Testing the largest local energy for a quartic-plus-sextic potential on the line

(a) A particle on the line has H = −d²/dx² + V with V = x⁶ + 4x⁴ (ħ²/2m = 1). E₀ is its lowest energy. The ground state has no node, so work among even states. By symmetry all formulas are written for x > 0. Let φ > 0 have −φ′/φ = W, where W = 3x/2 − 4x³. Prove or refute the claim E₀ ≤ sup Hφ/φ.
(b) As in (a), with V = 2x⁶ + 4x⁴ and W = x − 3x³.
(c) As in (a), with V = 9x⁶ + 4x⁴ and W = 2x − 4x³.

Bounds are rounded outwards (lower ones down, upper ones up). Gaps and percentages come from the rounded numbers as printed.

(a) The local energy is U = Hφ/φ = V + W′ − W². Here
  W′ = 3/2 − 12x² and W² = 16x⁶ − 12x⁴ + 9x²/4
  U = −15x⁶ + 16x⁴ − 57x²/4 + 3/2
  3/2 − U = 15x⁶ − 16x⁴ + 57x²/4 = 15x²(x² − 8/15)² + 599x²/60 ≥ 0
so sup U ≤ 3/2 = 1.5. That would bound E₀ if φ were a trial state, but it is not normalizable.

The other half of Barta's inequality, E₀ ≥ inf U, holds for any other W too, and needs no decay. With W = bx³ + ax, U = (1 − b²)x⁶ + (4 − 2ab)x⁴ + (3b − a²)x² + a, and inf U is largest near a = 1.79 and b = 1.00. For W = x³ + 7x/4,
  W′ = 3x² + 7/4 and W² = x⁶ + 7x⁴/2 + 49x²/16
  U = x⁴/2 − x²/16 + 7/4
  U − 895/512 = x⁴/2 − x²/16 + 1/512 = (1/2)(x² − 1/16)² ≥ 0
so E₀ ≥ 895/512 > 1.748. That exceeds 3/2, so the claim is false.

Upper bound. The state ψ = e^(−ax²/2) has ⟨xⁿ⁺²⟩/⟨xⁿ⟩ = (n + 1)/(2a), and kinetic energy a/2. So ⟨H⟩ = a/2 + 15/(8a³) + 3/a², which has a minimum near a = 2.54, and a = 5/2 gives E₀ ≤ 5/4 + 3/25 + 12/25 = 37/20 = 1.85.

So 1.748 ≤ E₀ ≤ 1.850, a gap of 5.7% of the zero-point energy. Numerically (uncertified) E₀ ≈ 1.7967. On the same scale the lower bound misses it by 2.7%, and the upper by 3.0%.

(b) Here
  W′ = 1 − 9x² and W² = 9x⁶ − 6x⁴ + x²
  U = −7x⁶ + 10x⁴ − 10x² + 1
  1 − U = 7x⁶ − 10x⁴ + 10x² = 7x²(x² − 5/7)² + 45x²/7 ≥ 0
so sup U ≤ 1. That would bound E₀ if φ were a trial state, but it is not normalizable.

With W = ax, U = 2x⁶ + 4x⁴ − a²x² + a, and inf U is largest near a = 1.70. For W = 2x,
  W′ = 2 and W² = 4x²
  U = 2x⁶ + 4x⁴ − 4x² + 2
  U − 7/6 = 2x⁶ + 4x⁴ − 4x² + 5/6 = (x² − 2/5)²(2x² + 4/5) + (24/5)(x² − 23/60)² ≥ 0
so E₀ ≥ 7/6 > 1.16. That exceeds 1, so the claim is false.

Upper bound. The state ψ = e^(−ax²/2) has ⟨xⁿ⁺²⟩/⟨xⁿ⟩ = (n + 1)/(2a), and kinetic energy a/2. So ⟨H⟩ = a/2 + 15/(4a³) + 3/a², which has a minimum near a = 2.73, and a = 3 gives E₀ ≤ 3/2 + 5/36 + 1/3 = 71/36 < 1.98.

So 1.16 ≤ E₀ ≤ 1.98, a gap of 43% of the zero-point energy. Numerically (uncertified) E₀ ≈ 1.886. On the same scale the lower bound misses it by 38%, and the upper by 5.0%.

(c) Here
  W′ = 2 − 12x² and W² = 16x⁶ − 16x⁴ + 4x²
  U = −7x⁶ + 20x⁴ − 16x² + 2
  2 − U = 7x⁶ − 20x⁴ + 16x² = 7x²(x² − 10/7)² + 12x²/7 ≥ 0
so sup U ≤ 2. That would bound E₀ if φ were a trial state, but it is not normalizable.

With W = bx³ + ax, U = (9 − b²)x⁶ + (4 − 2ab)x⁴ + (3b − a²)x² + a, and inf U is largest near a = 2.20 and b = 1.99. For W = 2x³ + 11x/5,
  W′ = 6x² + 11/5 and W² = 4x⁶ + 44x⁴/5 + 121x²/25
  U = 5x⁶ − 24x⁴/5 + 29x²/25 + 11/5
  U − 11/5 = 5x⁶ − 24x⁴/5 + 29x²/25 = 5x²(x² − 12/25)² + x²/125 ≥ 0
so E₀ ≥ 11/5 = 2.2. That exceeds 2, so the claim is false.

Upper bound. The state ψ = e^(−ax²/2) has ⟨xⁿ⁺²⟩/⟨xⁿ⟩ = (n + 1)/(2a), and kinetic energy a/2. So ⟨H⟩ = a/2 + 135/(8a³) + 3/a², which has a minimum near a = 3.46, and a = 4 gives E₀ ≤ 2 + 135/512 + 3/16 = 1255/512 < 2.452.

So 2.200 ≤ E₀ ≤ 2.452, a gap of 11% of the zero-point energy. Numerically (uncertified) E₀ ≈ 2.2758. On the same scale the lower bound misses it by 3.3%, and the upper by 7.7%.